Torsional levels of 4,4'-bithiazole

Let φ be the N–C–C–N dihedral angle of 4,4'-bithiazole (SMILES c1nc(-c2cscn2)cs1). In cm⁻¹, on 2π-periodic functions,

H = −F d²/dφ² + V, F = 0.491, V = 1601 + 766 cos φ − 664 cos 2φ + 234 cos 3φ + 83 cos 4φ + 20 cos 5φ.

V was fitted to MP2/def2-TZVP energies along a relaxed scan (rms error 10 cm⁻¹), and F to the inverse reduced moment of inertia; the rounded numbers define H. Let E₀ < E₁ < … be the levels whose states are even in φ. Bound the ground level E₀ and the spacings above it, and find what they prove about the shape of 4,4'-bithiazole. All claims are about this model, not about experiment.

Bounds, including derived ones, the tabulated min U and any figure marked "at least" or "at most", are rounded outwards (lower ones down, upper ones up). Percentages come from the printed numbers.

Between 0° and 180°, V peaks at 0° (2040.0) and 88° (2351.4). The well at 37° has V = 1855.552 and V″ = 2510.01, so its harmonic quantum is √(2·0.491·2510.01) = 49.647 and its harmonic ground level 1880.376. The well at 180° has V = 0.000 and V″ = 4700.00, so its harmonic quantum is √(2·0.491·4700.00) = 67.937 and its harmonic ground level 33.969.

For any S(φ), Barta's inequality with exp S gives E₀ ≥ min U, where U = V − 0.491(S″ + S′²). A cosine series S makes U a polynomial in cos φ, whose minimum is checked by Sturm's theorem.

S = −68.25 cos φ gives U ≈ 457.446 + 732.489 cos φ + 479.554 cos 2φ + 234.000 cos 3φ + 83.000 cos 4φ + 20.000 cos 5φ, with the minima 33.840 at 122° and 33.511 at 180°.

S = −65.46339 cos φ + 0.857789 cos 2φ gives a U with the minima 33.827222 at 172° and 33.827222 at 180°.

cosines in S | best min U found | distance to the upper bound 33.827452, relative to the zero-point energy 33.8 | time
1 | 33.51 | 0.94% | 90 ms
2 | 33.82722 | 0.00069% | 100 ms

Excited levels need another argument. Keep cos mφ for m ≤ M. Within the omitted waves H ≥ 0.491m², and only the first 5 of them couple back, so a finite matrix bounds every level from below. That floor passes E₁₆ only from m ≈ √(1880/0.491) = 61.9. The upper ends are Ritz values, and the results after this table use M = 90. Rows that would repeat the one above are left out.

M | E₀ | E₁₆ | time
20 | [−109, 35] | [357, 2206] | 20 ms
30 | [33.8258, 33.8277] | [672, 2071] | 30 ms
40 | [33.827451, 33.827452] | [1084, 1971] | 40 ms
50 | [33.827451, 33.827452] | [1485, 1927] | 50 ms
60 | [33.827451, 33.827452] | [1815, 1880] | 70 ms
70 | [33.827451, 33.827452] | [1879.786339, 1879.786340] | 90 ms

In this table Barta's bound with 2 cosines is passed at M = 40. The lowest harmonic level, 33.969, is too high by at least 0.14.

With E₁ in [168.0049, 168.0050], the spacing E₁ − E₀ is 134.17 to 134.18. The same truncation works in the other sector, where the bounds are subtracted before rounding. Among sin mφ, the lowest level is 67.372 to 67.373 above E₀. E₀ is about 2006.2 below the lowest peak, at 0°.

Which levels belong to the well at 37°? A Ritz vector's residual, over the certified distance to the neighbouring levels, bounds the error in any probability (Davis–Kahan), here by 5×10⁻⁸. The weights from 0° to 88°, with its symmetric images, are:

level | energy | weight
E₀ | [33.827451, 33.827452] | ≤ 0.001
E₁ | [168.0049, 168.0050] | ≤ 0.001
E₂ | [299.9076, 299.9077] | ≤ 0.001
E₁₃ | [1590.8674, 1590.8675] | ≤ 0.001
E₁₄ | [1691.9513, 1691.9514] | ≤ 0.001
E₁₅ | [1789.7881, 1789.7882] | ≤ 0.001
E₁₆ | [1879.786339, 1879.786340] | ≥ 0.999

The omitted levels, E₃ to E₁₂, have weights of at most 0.001. So E₁₆ is the first of these levels to lie mostly in that range, and it is below the well's rim, 2351.4. That conformer of 4,4'-bithiazole is 1845.9 to 1846.0 cm⁻¹ above the ground level. Against the well at 180°, the minima alone would say 1855.55, and the harmonic levels 1846.41.

Gaps and ratios use the printed bounds unless stated. Intermediate decimals and uncertified values are each rounded from full precision, but the harmonic levels and the differences between wells use the printed ones.